How small can Cf⁺ be?

The californium ion Cf⁺ has 97 electrons and a fixed nucleus, with H = Σᵢ(−½∇ᵢ² − 98/rᵢ) + W (continuum, nonrelativistic, atomic units), where W sums 1/rᵢⱼ over 4656 pairs. What do bounds on energies prove about ⟨Σrᵢ⟩, ⟨Σrᵢ²⟩ and ⟨Σ1/rᵢ²⟩ in an exact ground state, of energy E?

Bounds are rounded outwards (lower ones down, upper ones up), as are the two percentages that pin ⟨Σ1/rᵢ²⟩. The gap and percentages come from the printed numbers.

The Hartree–Fock determinant [Rn] 5f¹¹ ⁴I° gives E ≤ −29817. So for an observable A and any number t, a lower bound L on H + tA gives, in the ground state, t⟨A⟩ ≥ L − E ≥ L + 29817. Smearing the 97 electrons to Gaussians of width s lowers their repulsion, and their difference from a screening charge (charges q shaped like exp(−r²/a²)) has a positive Coulomb energy. Dropping that square gives Onsager's inequality W ≥ Σᵢu(rᵢ) − D, with u(r) = maxₛ[Σq erf(r/√(a² + s²))/r − 1/(√(2π)s)] and D = ΣΣqq′/√(π(a² + a′²)). That leaves independent electrons, whose lowest levels we add up. At t = 0, (q, a) = (3.8, 0.022), (15.7, 0.08), (38.8, 0.25), (36.7, 0.81) gives D ≤ 11538.10 (the unrounded sum of self-energies near 262, 1229, 2402, 663 and cross terms near 811, 663, 194, 2619, 799, 1895). At a few radii, with one term for each Gaussian and the smeared electron's self-energy last, adding the terms as rounded:

r | best s | u(r) | screened charge 98 − ru
0.01 | 0.011 | 165 + 218 + 175 + 51 − 36 = 573 | 92.3
0.03 | 0.016 | 112 + 208 + 174 + 51 − 25 = 520 | 82.4
0.1 | 0.034 | 38.0 + 140.7 + 164.9 + 50.8 − 11.7 = 382.7 | 59.7
0.3 | 0.082 | 12.7 + 52.3 + 115.5 + 48.7 − 4.9 = 224.3 | 30.7
1 | 0.28 | 3.80 + 15.70 + 38.79 + 33.07 − 1.42 = 89.94 | 8.1
3 | 1.2 | 1.27 + 5.23 + 12.93 + 12.19 − 0.33 = 31.29 | 4.1

Lower bounds on the filled levels of −½∇² − 98/r + u are 1s² −4243.45, 2s² −750.99, 2p⁶ −730.14, 3s² −195.51, 3p⁶ −184.71, 3d¹⁰ −163.95, 4s² −51.68, 4p⁶ −46.48, 4d¹⁰ −36.63, 4f¹⁴ −22.92, 5s² −11.86, 5p⁶ −9.72, 5d¹⁰ −5.88, 6s² −2.26, 6p⁶ −1.72, 5f¹¹ −1.35, so E ≥ −18748.45 − 11538.10 ≥ −30287. That gap, 470 or 1.6% of the upper bound's size, gets divided by t, so t can't be small, while a large t distorts the atom.

The virial theorem puts the kinetic energy at T ≤ 30287. Hardy's inequality gives ⟨Σ1/rᵢ²⟩ ≤ 8T ≤ 242296. Filling oscillator shells, 2 × 1.5 + 6 × 2.5 + 12 × 3.5 + 20 × 4.5 + 30 × 5.5 + 27 × 6.5 = 490.5, gives ⟨Σrᵢ²⟩ ≥ 490.5²/2T ≥ 3.9. Filling hydrogenic ones gives ⟨Σ1/rᵢ⟩ ≤ 2√((2/2 + 8/8 + 18/18 + 32/32 + 37/50)T) ≤ 758, so ⟨Σrᵢ⟩ ≥ 97²/758 ≥ 12.4. Adding tA to the one-electron potential, and refitting the screening, gives, around the best t:

A | t | L | ⟨A⟩
Σ1/rᵢ² | −0.02 | −31413 | ≤ 79800
Σ1/rᵢ² | −0.05 | −33609 | ≤ 75840
Σ1/rᵢ² | −0.1 | −40787 | ≤ 109700
Σ1/rᵢ² | 0.03 | −28910 | ≥ 30233
Σ1/rᵢ² | 0.07 | −27458 | ≥ 33700
Σ1/rᵢ² | 0.15 | −25310 | ≥ 30046
Σrᵢ | 50 | −28327 | ≥ 29.8
Σrᵢ | 100 | −26682 | ≥ 31.3
Σrᵢ | 200 | −23726 | ≥ 30.4
Σrᵢ² | 50 | −29152 | ≥ 13.3
Σrᵢ² | 100 | −28375 | ≥ 14.4
Σrᵢ² | 200 | −27100 | ≥ 13.5

With the term 100r², (q, a) = (2.4, 0.017), (9.1, 0.055), (24.7, 0.15), (60.6, 0.4) gives D ≤ 14384.42 and, per electron, the lower bounds 1s² −4193.54, 2s² −704.79, 2p⁶ −683.65, 3s² −151.58, 3p⁶ −140.65, 3d¹⁰ −119.61, 4s² −8.68, 4p⁶ −3.48, 4d¹⁰ 6.38, 4f¹⁴ 20.01, 5s² 43.07, 5p⁶ 45.67, 5d¹⁰ 50.38, 5f¹⁴ 56.05, 5g⁵ 59.51, so H + tA ≥ −13989.81 − 14384.42 ≥ −28375. Hence ⟨Σrᵢ²⟩ ≥ (−28375 + 29817)/100 ≥ 14.4. Compared with t = 0, this filling has 3 more in 5f and 5 more in 5g, with 2 fewer in 6s and 6 fewer in 6p.

With the term 100r, (q, a) = (2.3, 0.017), (10, 0.056), (27.1, 0.16), (57.2, 0.41) gives D ≤ 14431.54 and, per electron, the lower bounds 1s² −4190.33, 2s² −696.27, 2p⁶ −675.90, 3s² −137.33, 3p⁶ −126.92, 3d¹⁰ −106.98, 4s² 11.91, 4p⁶ 16.96, 4d¹⁰ 26.50, 4f¹⁴ 39.50, 5s² 64.60, 5p⁶ 67.10, 5d¹⁰ 71.66, 5f¹⁴ 77.31, 5g⁵ 82.08, so H + tA ≥ −12249.86 − 14431.54 ≥ −26682. Hence ⟨Σrᵢ⟩ ≥ (−26682 + 29817)/100 ≥ 31.3.

The term −0.05/r² lowers the effective l of s states to √(¼ − 0.1) − ½ = −0.11. Then (q, a) = (3.4, 0.018), (15.2, 0.074), (39, 0.24), (37.5, 0.8) gives D ≤ 11738.26 and, per electron, the lower bounds 1s² −5512.53, 2s² −879.02, 2p⁶ −760.48, 3s² −224.04, 3p⁶ −190.76, 3d¹⁰ −166.05, 4s² −59.38, 4p⁶ −47.93, 4d¹⁰ −36.96, 4f¹⁴ −22.76, 5s² −13.94, 5p⁶ −10.04, 5d¹⁰ −5.89, 6s² −2.54, 6p⁶ −1.71, 5f¹¹ −1.26, so H + tA ≥ −21869.92 − 11738.26 ≥ −33609. Hence ⟨Σ1/rᵢ²⟩ ≤ (−33609 + 29817)/(−0.05) ≤ 75840.

For comparison, per electron in the determinant's (not canonical) orbitals:

subshell | ⟨1/r²⟩ | ⟨r⟩ | ⟨r²⟩
1s | 19026 | 0.0154 | 0.000318
2s | 2169 | 0.0643 | 0.00485
2p | 725 | 0.0542 | 0.00355
3s | 515 | 0.159 | 0.0289
3p | 173 | 0.151 | 0.0263
3d | 102 | 0.130 | 0.0198
4s | 144 | 0.336 | 0.127
4p | 48.2 | 0.334 | 0.126
4d | 27.3 | 0.328 | 0.123
4f | 17.1 | 0.310 | 0.112
5s | 38.5 | 0.683 | 0.521
5p | 12.5 | 0.709 | 0.563
5d | 6.30 | 0.782 | 0.694
5f | 2.47 | 1.10 | 1.49
6s | 6.07 | 1.63 | 2.97
6p | 1.73 | 1.85 | 3.89
sum over all 97 | 51182 | 53.2 | 61.3

So ⟨Σ1/rᵢ²⟩, of which 1s supplies 74%, is pinned between 65% and 149% of the determinant's value. The bound on ⟨Σrᵢ⟩ reaches 59% (from T alone, 23%), and that on ⟨Σrᵢ²⟩, of which 6p supplies 38%, reaches 23% (from T alone, 6.4%). Neither gets an upper bound, since for t < 0 the energy is unbounded below.